The muonic molecule ddμ with rounded masses: a lower bound from the local energy, built term by term

Particles 1, 2 and 3 move with masses 18, 18 and 1 and charges 1, 1 and −1, and their centre of mass is at rest. The distances of 1 and 2 from 3 are a and b, and from each other u. Throughout, ∇² stands for Σ∇ᵢ²/mᵢ and ∇f·∇g for Σ∇ᵢf·∇ᵢg/mᵢ, summed over the moving particles. E is the ground-state energy. In units with ħ = 1, in which the Coulomb energy of unit charges at unit distance is 1,
  H = −∇²/2 + V, with V = −1/a − 1/b + 1/u.
A large variational calculation gives E ≈ −0.531702 (computed), and the continuum starts at −9/19. The task is to prove a lower bound without a basis set.

The configurations are |a − b| ≤ u ≤ a + b. The cosines of the triangle's angles at 1, 2 and 3 are c₁ = (a² + u² − b²)/(2au), c₂ = (b² + u² − a²)/(2bu) and c = (a² + b² − u²)/(2ab). The lowest state is unique and has no nodes, so it is a function of a, b and u that is symmetric in a and b. With Δ = ∇²,
  |∇a|² = 19/18, |∇b|² = 19/18, |∇u|² = 1/9, ∇a·∇b = c, ∇a·∇u = c₁/18, ∇b·∇u = c₂/18, Δa = 19/(9a), Δb = 19/(9b), Δu = 2/(9u).

The local energy of φ = exp(−S) is
  W = Hφ/φ = V + ΔS/2 − |∇S|²/2.
For any state ψ of this form, integration by parts gives ⟨ψ|H − W|ψ⟩ = ∫|∇ψ − ψ∇φ/φ|²/2 ≥ 0, so E ≥ inf W (Barta's inequality). Here S must be finite inside the region. It may have cusps, but no kink across a surface, which would add a delta function to W. W is concave in the coefficients of S, so optimizing them is a convex problem with one constraint for each configuration, and only a few constraints are active. Adding a multiple of f to S changes W at the rate Δf/2 − ∇S·∇f. It can raise the best bound by at most its coefficient times the sum of these rates, weighted by the active constraints' Lagrange multipliers. Limits are for ε → 0⁺. Where W diverges, the constraint is that its leading coefficient is not negative, and the rates are those of that coefficient. The rates use the printed coefficients. Multipliers and optimized values are only computed. The multipliers add up to 1, apart from those where W diverges, and negligible ones are left out. “Proved” means that W ≥ the bound, with its denominators cleared, was verified rigorously for all configurations by Bernstein subdivision. Proved bounds are rounded down, and the gaps and their percentages come from the bounds and E as printed.

Start with S = α(a + b) + βu, for which
  W = (19α − 18)/(18a) + (19α − 18)/(18b) + (β + 9)/(9u) − 19α²/18 − β²/18 − α²c − αβc₁/18 − αβc₂/18.
With β = 0 and α = 0.95, E ≥ −1.86 is proved, which leaves a gap of 1.3 to the computed E.
At the optimum, the active constraints are:
  (1) a = 1/ε + 2, b = 2, u = 1/ε (particle 1 far away, in line on the same side of 3): W → −37α²/18 − β²/18 + 19α/36 − 1/2, multiplier 1
  (2) a = 2 + ε, b = ε, u = 2 (particle 2 at 3, in line on the same side of 3): εW → 19α/18 − 1, multiplier 3.2
Constraint (1) lies on a = 1/ε + b, u = 1/ε, where
  W → (19α − 18)/(18b) − 37α²/18 − β²/18.

Each new term comes from a scan of simple ones, with constants sized from the variational wave function. Every candidate in turn is added, with all the coefficients roughly optimized, and one is picked by how much of the gap it closes, with a penalty for a long Δf. The other candidates shown are sampled afterwards, favouring those that gain, but leaving out any that beat it or nearly tie. Pairs of the candidates shown are tried too, though some may be skipped. A pair is kept only if it looks clearly better than those tried that include the term picked and have no tiny coefficient. The search also tries dropping a term that it added earlier, or changing any constant in it. These tries are reported only when they are adopted.

Round 1. About 120 candidates are tried for a term γf, including these:
  f = ln(5 + a² + b²), Δf = 2(285 + 20a² + 20b² + 18u²)/(9(5 + a² + b²)²).
  f = b²/(5 + a + u)² + a²/(5 + b + u)².
  f = a²/(5 + a) + b²/(5 + b), Δf = 19/(3(5 + a)) − 19a/(3(5 + a)²) + 19a²/(9(5 + a)³) + 19/(3(5 + b)) − 19b/(3(5 + b)²) + 19b²/(9(5 + b)³).
One more from the sample is left out, because its weighted sum of rates is unreliable.
With all the coefficients optimized again:
  f | rates at (1), (2) | weighted sum | best γ | bound
  ln(5 + a² + b²) | 0, 0 | 0 | no gain (meaning under about 1% of what is left to gain)
  b²/(5 + a + u)² + a²/(5 + b + u)² | 0, −0.025 | −0.08 | no gain
  a²/(5 + a) + b²/(5 + b) | −2.6, 0 | −2.6 | −1.4 | −0.96
Keep a²/(5 + a) + b²/(5 + b), so that S = α(a + b) + βu + γ(a²/(5 + a) + b²/(5 + b)).
With γ = −1.4, β = 0.7 and α = 1.2, E ≥ −0.97 is proved, which leaves a gap of 0.44.
At the optimum, the active constraints are:
  (1) a = 2.29, b = 0.47, u = 1.82 (in line on the same side of 3): multiplier 0.88
  (2) a = 520.6, b = 0.6, u = 521.2 (in line on opposite sides of 3): multiplier 0.12

Round 2. About 120 candidates are tried for a term δf, including these:
  f = ab/(a + b + u), Δf = 19a/(9b(a + b + u)) + 19b/(9a(a + b + u)) + 2c/(a + b + u) − a(38 + 18c + c₂)/(9(a + b + u)²) − 2ab/(9u(a + b + u)²) − b(38 + 18c + c₁)/(9(a + b + u)²) + 2ab(20 + 18c + c₁ + c₂)/(9(a + b + u)³).
  f = u²/(10 + a + b), Δf = 2/(3(10 + a + b)) − 19u²/(9a(10 + a + b)²) − 19u²/(9b(10 + a + b)²) − 2u(c₁ + c₂)/(9(10 + a + b)²) + 2u²(19 + 18c)/(9(10 + a + b)³).
  f = ab/(10 + a + b)², Δf = 19a/(9b(10 + a + b)²) + 19b/(9a(10 + a + b)²) + 2c/(10 + a + b)² − 4a(19 + 9c)/(9(10 + a + b)³) − 4b(19 + 9c)/(9(10 + a + b)³) + 2ab(19 + 18c)/(3(10 + a + b)⁴).
  f = b/(5 + a + u) + a/(5 + b + u).
  f = ab/(a + b), Δf = (19a⁴ + 18a³b + 18ab³ − 18abu² + 19b⁴)/(9ab(a + b)³).
  f = u/(1 + a + b), Δf = 2/(9u(1 + a + b)) − (c₁ + c₂)/(9(1 + a + b)²) − 19u/(9a(1 + a + b)²) − 19u/(9b(1 + a + b)²) + 2u(19 + 18c)/(9(1 + a + b)³).
  f = 1/(20 + a + b + u), Δf = −19/(9a(20 + a + b + u)²) − 19/(9b(20 + a + b + u)²) − 2/(9u(20 + a + b + u)²) + 2(20 + 18c + c₁ + c₂)/(9(20 + a + b + u)³).
With all the coefficients optimized again:
  f | rates at (1), (2) | weighted sum | best δ | bound
  ab/(a + b + u) | 0.31, 0.28 | 0.31 | 1.3 | −0.69
  u²/(10 + a + b) | 0.023, −1.8 | −0.20 | −0.63 | −0.93
  ab/(10 + a + b)² | 0.0097, 0.0010 | 0.0087 | 17 | −0.87
  b/(5 + a + u) + a/(5 + b + u) | −0.11, 0.0018 | −0.097 | −3.0 | −0.78
  ab/(a + b) | 0.35, 0.55 | 0.37 | 0.72 | −0.76
  u/(1 + a + b) | 0.17, −0.0034 | 0.15 | 2.0 | −0.74
  1/(20 + a + b + u) | 0.00064, −0.0000014 | 0.00056 | 360 | −0.82
Keep ab/(a + b + u), so that S = α(a + b) + βu + γ(a²/(5 + a) + b²/(5 + b)) + δab/(a + b + u).
With δ = 1.2, γ = −0.7, β = 0.6 and α = 0.65, E ≥ −0.691 is proved, which leaves a gap of 0.16.
At the optimum, the active constraints are:
  (1) a = 2.82, b = 0.81, u = 2.39 (51° apart as seen from 3): multiplier 0.881
  (2) a = 0.5, b = 0.5, u = 1 (in line on opposite sides of 3): multiplier 0.11
  (3) a = 501, b = 1, u = 502 (in line on opposite sides of 3): multiplier 0.009
Constraint (2) lies on a = 0.5u, b = 0.5u, where
  W = (608α + 16β + 39δ − 432)/(144u) + 19γ/(3(5 + 0.5u)) − 19γu/(6(5 + 0.5u)²) + 19γu²/(36(5 + 0.5u)³) − (α + β + δ/8 + γu/(5 + 0.5u) − γu²/(4(5 + 0.5u)²))²/18.

Round 3. About 120 candidates are tried for a term ηf, including these:
  f = (b − u)³/(2 + a)² + (a − u)³/(2 + b)².
  f = au/(a + u) + bu/(b + u).
  f = ab/(a + b).
  f = abu/(2 + a + b + u)³.
  f = ln(5 + a + b − u), Δf = 19/(9a(5 + a + b − u)) + 19/(9b(5 + a + b − u)) − 2/(9u(5 + a + b − u)) − (20 + 18c − c₁ − c₂)/(9(5 + a + b − u)²).
With all the coefficients optimized again:
  f | rates at (1), (2), (3) | weighted sum | best η | bound
  (b − u)³/(2 + a)² + (a − u)³/(2 + b)² | −0.25, 0.24, 2.3 | −0.17 | −0.021 | −0.687
  au/(a + u) + bu/(b + u) | −0.30, 1.2, 0.11 | −0.13 | −0.40 | −0.659
  ab/(a + b) | −0.097, −0.0077, −0.12 | −0.087 | −0.68 | −0.643
  abu/(2 + a + b + u)³ | −0.0034, 0.0038, −0.000030 | −0.0026 | −24 | −0.656
  ln(5 + a + b − u) | −0.122, 0.822, 0.211 | −0.015 | −0.73 | −0.684
Keep ab/(a + b), so that S = α(a + b) + βu + γ(a²/(5 + a) + b²/(5 + b)) + δab/(a + b + u) + ηab/(a + b).
With η = −0.7, δ = 2.4, γ = −0.6, β = 0.5 and α = 0.564, E ≥ −0.645 is proved, which leaves a gap of 0.11.
At the optimum, the active constraints are:
  (1) a = 3.7, b = 1, u = 2.7 (in line on the same side of 3): multiplier 0.66
  (2) a = 79.11, b = 0.61, u = 79.72 (in line on opposite sides of 3): multiplier 0.27
  (3) a = 0.35, b = 0.35, u = 0.7 (in line on opposite sides of 3): multiplier 0.07

Round 4. About 110 candidates are tried for a term ζf, including these:
  f = au/(a + b + u) + bu/(a + b + u), Δf = (2a³b − a³u + 4a²b² − a²bu + a²u² + 2ab³ − ab²u + au³ − b³u + b²u² + bu³ + 18u⁴)/(9abu(a + b + u)²).
  f = ln(10 + a² + b²), Δf = 4(285 + 10a² + 10b² + 9u²)/(9(10 + a² + b²)²).
  f = (a − b)²/(10 + a + b)², Δf = 38(a − b)/(9a(10 + a + b)²) − 38(a − b)/(9b(10 + a + b)²) + 2(19 − 18c)/(9(10 + a + b)²) − 38(a − b)²/(9a(10 + a + b)³) − 38(a − b)²/(9b(10 + a + b)³) + 2(19 + 18c)(a − b)²/(3(10 + a + b)⁴).
  f = ln(0.5 + a) + ln(0.5 + b), Δf = 19/(9a(0.5 + a)) − 19/(18(0.5 + a)²) + 19/(9b(0.5 + b)) − 19/(18(0.5 + b)²).
  f = ln(20 + a² + u²) + ln(20 + b² + u²), Δf = 7/(20 + a² + u²) − 38a²/(9(20 + a² + u²)²) − 4u²/(9(20 + a² + u²)²) − 4auc₁/(9(20 + a² + u²)²) + 7/(20 + b² + u²) − 38b²/(9(20 + b² + u²)²) − 4u²/(9(20 + b² + u²)²) − 4buc₂/(9(20 + b² + u²)²).
  f = ln(20 + a + u) + ln(20 + b + u), Δf = 19/(9a(20 + a + u)) + 2/(9u(20 + a + u)) − (21 + 2c₁)/(18(20 + a + u)²) + 19/(9b(20 + b + u)) + 2/(9u(20 + b + u)) − (21 + 2c₂)/(18(20 + b + u)²).
  f = 1/(20 + a + u) + 1/(20 + b + u), Δf = −19/(9a(20 + a + u)²) − 2/(9u(20 + a + u)²) + (21 + 2c₁)/(9(20 + a + u)³) − 19/(9b(20 + b + u)²) − 2/(9u(20 + b + u)²) + (21 + 2c₂)/(9(20 + b + u)³).
With all the coefficients optimized again:
  f | rates at (1), (2), (3) | weighted sum | best ζ | bound
  au/(a + b + u) + bu/(a + b + u) | −0.23, 0.38, 1.5 | 0.056 | 0.51 | −0.628
  ln(10 + a² + b²) | −0.32, 0.024, 0.61 | −0.16 | −0.24 | −0.614
  (a − b)²/(10 + a + b)² | −0.011, −0.022, 0.036 | −0.011 | −3.0 | −0.635
  ln(0.5 + a) + ln(0.5 + b) | −0.681, 0.200, 5.49 | −0.011 | no gain
  ln(20 + a² + u²) + ln(20 + b² + u²) | −0.14, 0.0083, 0.32 | −0.068 | −0.46 | −0.618
  ln(20 + a + u) + ln(20 + b + u) | −0.048, 0.010, 0.28 | −0.0094 | −4.6 | −0.621
  1/(20 + a + u) + 1/(20 + b + u) | 0.0019, −0.000083, −0.013 | 0.00032 | 110 | −0.623
Keep ln(10 + a² + b²), so that S = α(a + b) + βu + γ(a²/(5 + a) + b²/(5 + b)) + δab/(a + b + u) + ηab/(a + b) + ζ ln(10 + a² + b²).
With ζ = −0.24, η = −0.9, δ = 2.7, γ = −0.54, β = 0.5 and α = 0.57, E ≥ −0.618 is proved, which leaves a gap of 0.086.
At the optimum, the active constraints are:
  (1) a = 4.02, b = 1.15, u = 2.87 (in line on the same side of 3): multiplier 0.46
  (2) a = 1.1, b = 1.1, u = 1.62 (95° apart as seen from 3): multiplier 0.36
  (3) a = 3.055, b = 0.415, u = 3.47 (in line on opposite sides of 3): multiplier 0.14
  (4) a = 12.45, b = 0.45, u = 12.9 (in line on opposite sides of 3): multiplier 0.02
  (5) a = 1/ε + 0.5, b = 0.5, u = 1/ε (particle 1 far away, in line on the same side of 3): multiplier 0.02

Round 5. About 100 candidates are tried for a term κf, including these:
  f = u/(10 + a + b), Δf = 2/(9u(10 + a + b)) − (c₁ + c₂)/(9(10 + a + b)²) − 19u/(9a(10 + a + b)²) − 19u/(9b(10 + a + b)²) + 2u(19 + 18c)/(9(10 + a + b)³).
  f = ln(0.5 + a) + ln(0.5 + b).
  f = ln(5 + a²) + ln(5 + b²), Δf = 19/(3(5 + a²)) − 38a²/(9(5 + a²)²) + 19/(3(5 + b²)) − 38b²/(9(5 + b²)²).
  f = ln(20 + a²) + ln(20 + b²), Δf = 19/(3(20 + a²)) − 38a²/(9(20 + a²)²) + 19/(3(20 + b²)) − 38b²/(9(20 + b²)²).
  f = (a − b)²/(5 + a + b)³, Δf = 38(a − b)/(9a(5 + a + b)³) − 38(a − b)/(9b(5 + a + b)³) + 2(19 − 18c)/(9(5 + a + b)³) − 19(a − b)²/(3a(5 + a + b)⁴) − 19(a − b)²/(3b(5 + a + b)⁴) + 4(19 + 18c)(a − b)²/(3(5 + a + b)⁵).
  f = u²/(2 + a + b + u), Δf = 2/(3(2 + a + b + u)) − 19u²/(9a(2 + a + b + u)²) − 19u²/(9b(2 + a + b + u)²) − 2u(3 + c₁ + c₂)/(9(2 + a + b + u)²) + 2u²(20 + 18c + c₁ + c₂)/(9(2 + a + b + u)³).
With all the coefficients optimized again:
  f | rates at (1), (2), (3), (4), (5) | weighted sum | best κ | bound
  u/(10 + a + b) | 0.0237, −0.00655, −0.0594, −0.0616, 0 | −0.0010 | no gain
  ln(0.5 + a) + ln(0.5 + b) | −0.67, −0.051, 1.6, 0.96, 0.60 | −0.071 | −0.065 | −0.610
  ln(5 + a²) + ln(5 + b²) | −0.45, 0.41, 0.87, 0.57, 0.40 | 0.082 | 0.45 | −0.599
  ln(20 + a²) + ln(20 + b²) | −0.221, 0.148, 0.341, 0.240, 0.107 | 0.0063 | no gain
  (a − b)²/(5 + a + b)³ | 0.0017, 0.0061, −0.012, −0.011, 0 | 0.0011 | 11 | −0.609
  u²/(2 + a + b + u) | 0.175, −0.0231, −0.467, −0.571, −0.0407 | −0.0054 | no gain
Keep ln(5 + a²) + ln(5 + b²), so that S = α(a + b) + βu + γ(a²/(5 + a) + b²/(5 + b)) + δab/(a + b + u) + ηab/(a + b) + ζ ln(10 + a² + b²) + κ(ln(5 + a²) + ln(5 + b²)).
With κ = 0.5, ζ = −0.9, η = −0.5, δ = 1.72, γ = −0.52, β = 0.4 and α = 0.596, E ≥ −0.601 is proved, which leaves a gap of 0.069.

In all, S = 0.596(a + b) + 0.4u − 0.52(a²/(5 + a) + b²/(5 + b)) + 1.72ab/(a + b + u) − 0.5ab/(a + b) − 0.9 ln(10 + a² + b²) + 0.5(ln(5 + a²) + ln(5 + b²))
gives E ≥ −0.601. The gap is 5.2% of the first one, and 120% of the binding energy. Optimized, all the terms give −0.599, and leaving out one that was added earlier would give:
  without a²/(5 + a) + b²/(5 + b): −1.34
  without ab/(a + b + u): −0.695
  without ab/(a + b): −0.628
  without ln(10 + a² + b²): −0.635